Six quantum particles joined as a network of 7 bonds: bounds from springs

Six distinguishable particles of mass 1 move in the three-dimensional continuum at zero total momentum. They are bonded along 15, 23, 24, 25, 34, 35, 56, and H = Σpᵢ²/2mᵢ + Σ_bonds v(r), with ħ = 1. Bound the ground-state energy E for v = −1/r and v = r⁴.

Bounds are rounded outwards (lower ones down, upper ones up), and the constants in their formulas in the safe direction; error margins can move even an exact value by one in its last digit. Percentages come from the printed numbers.

If the kinetic energy is at least Σap², with each p conjugate to its bond, then E is at least the sum of the lowest levels e(a) of ap² + v. The naive split divides each particle's 1/2m equally among its bonds. Any springs kr²/2 on the bonds give a split that wastes nothing: if their ground state has ⟨r²⟩ = (3/2)D on a bond, then a = kD²/2 and p = Σₗ⟨rₗ·r⟩pₗ/⟨r²⟩ (optimized Hall–Post). In the tables D, a and e are rounded down in turn, and sums count each bond of a row. For k = 1 the normal modes' z = ω² solve (z − 1)(z − 3)(z − 4)(z² − 6z + 4) = 0, and are 0.7639, 1, 3, 4, 5.236, so Σω = ΣD ≈ 7.894.
bonds | naive a | D | a
15, 56 | 1/2 + 1/8 = 5/8 | 1.30566 | 0.85237
23 | 1/6 + 1/6 = 1/3 | 0.99999 | 0.49999
24, 34 | 1/6 + 1/4 = 5/12 | 1.10093 | 0.60602
25, 35 | 1/6 + 1/8 = 7/24 | 1.04056 | 0.54138

For v = −1/r, scaling gives e(a) = −0.25/a. The best springs obey k ∝ 1/D^(3/2), solved by iteration (0.04 s) and rounded.
bond | naive e | e at k = 1 | tuned k | D | a | e
15 (×2) | −0.4000 | −0.2933 | 0.31 | 2.2772 | 0.8037 | −0.3111
23 | −0.7500 | −0.5001 | 1 | 1.0425 | 0.5434 | −0.4601
24 (×2) | −0.6000 | −0.4126 | 0.8 | 1.2121 | 0.5876 | −0.4255
25 (×2) | −0.8572 | −0.4618 | 0.88 | 1.1343 | 0.5661 | −0.4417
Summing over bonds gives E ≥ −4.4644 (naive), −2.8355 (k = 1) and −2.8167 (tuned k). Parabolas α + 0.0682 kr²/2 that touch v lie above it, so envelope theory gives Σα + (3/2)Σω ≤ −3.7547 + 9.5857 × √0.0682, and E ≤ −1.2513. A Gaussian with variances sD has ⟨H⟩ ≤ 2.3965/s − 4.7865/√s, so E ≤ −2.3900 at s = 1. Write it as exp(−ρ²/4s). Any function of this hyperradius ρ sees at most −0.63907∇² − 17.592/ρ in 15 dimensions, the operator that reproduces those terms, so E ≤ −2.4707. A sum of 50 Gaussians reaches −2.6552 (11 s).
Thus −2.8167 ≤ E ≤ −2.6552. Relative to the best upper bound, the three splits fall short by 68%, 6.8% and 6.1%, and the envelope misses by 53%. Tuning the springs closes 10% of the gap left at k = 1.

For v = r⁴, scaling gives e(a) ≥ 3.79967 a^(2/3). The best springs obey k ∝ D, solved by iteration (0.04 s) and rounded.
bond | naive e | e at k = 1 | tuned k | D | a | e
15 (×2) | 2.777 | 3.4158 | 1 | 1.31078 | 0.85907 | 3.4337
23 | 1.826 | 2.3936 | 0.83 | 1.08465 | 0.48823 | 2.3559
24 (×2) | 2.119 | 2.7210 | 0.89 | 1.17343 | 0.61273 | 2.7411
25 (×2) | 1.671 | 2.5239 | 0.85 | 1.12258 | 0.53557 | 2.5058
Summing over bonds gives E ≥ 14.960 (naive), 19.7150 (k = 1) and 19.7171 (tuned k). Parabolas α + 3.96 kr²/2 that touch v lie below it, so envelope theory gives Σα + (3/2)Σω ≥ −5.605 + 11.278 × √3.96, and E ≥ 16.837. A Gaussian with variances sD has ⟨H⟩ ≤ 2.8196/s + 148.31 s², so E ≤ 19.966 at s = 0.212. Functions of its hyperradius see at most −0.75190∇² + 0.58161 ρ⁴ in 15 dimensions, so E ≤ 19.889. A sum of 50 Gaussians reaches 19.777 (3.0 s).
Thus 19.7171 ≤ E ≤ 19.777. Relative to the best upper bound, the three splits fall short by 24%, 0.31% and 0.30%, and the envelope misses by 15%. Tuning the springs closes 3% of the gap left at k = 1.